Barta's bound for the Heisenberg model on a 12-site fragment of the simple cubic lattice

For 12 spins 1/2, H = Σ Sᵢ·Sⱼ over 16 bonds: 1–2, 2–3, 2–4, 2–7, 3–5, 4–5, 4–9, 6–7, 6–8, 6–10, 7–9, 7–11, 8–9, 9–12, 10–11, 11–12. Bound the lowest energy E with total Sᶻ = 1, and the step from E to the lowest energy with Sᶻ = 2.

Bounds are rounded outwards (lower ones down, upper ones up) unless marked “about”. Errors and the step's range come from the printed bounds.

Rotating the sublattice {2,5,6,9,11} by π about z (Marshall) makes every exchange element −1/2, so E ≥ min Hψ/ψ for any ψ > 0 on the 792 configurations with 5 spins down. By Lieb–Mattis the ground state has spin (7 − 5)/2 = 1, so E is its energy. If a counts antiparallel bonds, ψ = 1 has Hψ/ψ = 4 − a. As a is at most 16 and averages 16×2×5×7/(12×11) = 280/33, −12 ≤ E ≤ −4.484.

Take ψ = tᵃ with t = 1.28. Exchanging an antiparallel bond's spins adds −½t^(the change in a) to the diagonal energy. The worst configuration at each a:
a | configurations | down spins of the worst | Hψ/ψ
16 | 1 | {2,5,6,9,11} | −4 − ½(t⁻² + 6t⁻³ + 3t⁻⁴ + 4t⁻⁵ + 2t⁻⁶) ≥ −7.104
14 | 1 | {2,3,6,9,11} | −3 − ½(t² + 2t⁻¹ + 5t⁻³ + 3t⁻⁴ + 2t⁻⁵ + t⁻⁶) ≥ −6.757
13 | 13 | {3,4,6,9,11} | −2.5 − ½(t + 1 + t⁻¹ + 4t⁻² + 6t⁻³) ≥ −6.682
12 | 28 | {2,5,7,9,10} | −2 − ½(2t + 2 + 3t⁻¹ + 2t⁻² + 3t⁻³) ≥ −6.778
11 | 54 | {2,5,7,8,11} | −1.5 − ½(t² + 3t + 1 + 4t⁻¹ + 2t⁻²) ≥ −6.913
10 | 116 | {2,5,6,7,11} | −1 − ½(t⁶ + 2t + 5t⁻¹ + 2t⁻²) ≥ −7.043
9 | 178 | {2,4,7,9,10} | −0.5 − ½(t³ + 3t² + 3t + 2t⁻¹) ≥ −6.708
8 | 166 | {2,3,6,7,11} | −½(t⁶ + t³ + t² + 3t + 2t⁻¹) ≥ −6.769
7 | 124 | {4,5,8,9,10} | 0.5 − ½(t⁵ + t⁴ + 2t² + 2t + t⁻¹) ≥ −5.870
6 | 84 | {1,5,6,8,10} | 1 − ½(t⁵ + t⁴ + 2t³ + t + 1) ≥ −5.298
5 | 23 | {4,5,8,9,12} | 1.5 − ½(t⁶ + t⁵ + 2t³ + t²) ≥ −5.334
4 | 3 | {6,7,8,10,11} | 2 − ½(t⁴ + t³ + 2t²) ≥ −2.030
2 | 1 | {1…5} | 3 − ½(t⁶ + t⁵) ≥ −0.918
So E ≥ −7.104. Raising t worsens the row a = 10, and lowering it a = 16. Numerically, those values of a hold 13% and 24% of the true state's weight.

For comparison, H is the sum of the stars of 2, 3 and 4 bonds around {2,5,6,9,11}, with the minima −(2 + 2)/4, −(3 + 2)/4 and −(4 + 2)/4, so E ≥ −1 − 2×1.25 − 2×1.5 = −6.5.

The eigenvector certifies −6.13817 ≤ E ≤ −6.13816. Barta's and Rayleigh's bounds, each optimized, with parameters counted after symmetry and errors relative to that upper end:
  tᵃ (1 parameter): −7.074 (15%) and −5.729 (6.7%)
  a factor per bond and site (21 parameters, 0.1 s): −6.452 (5.1%) and −5.964 (2.8%)
  + pairs at distance 2 (38 parameters, 0.2 s): −6.367 (3.7%) and −6.073 (1.1%)
  + all pairs (47 parameters, 0.2 s): −6.337 (3.2%) and −6.105 (0.54%)
Rayleigh's best t is about 1.437, and at its unrounded value Barta's bound is about −10.0.

With 4 spins down, such functions give [−5.341, −5.084]. So by them alone the step lies between −5.341 + 6.105 = 0.764 and −5.084 + 6.337 = 1.253. That sector's eigenvector certifies [−5.10426, −5.10425], and the two eigenvectors narrow the difference to [1.0339, 1.03392].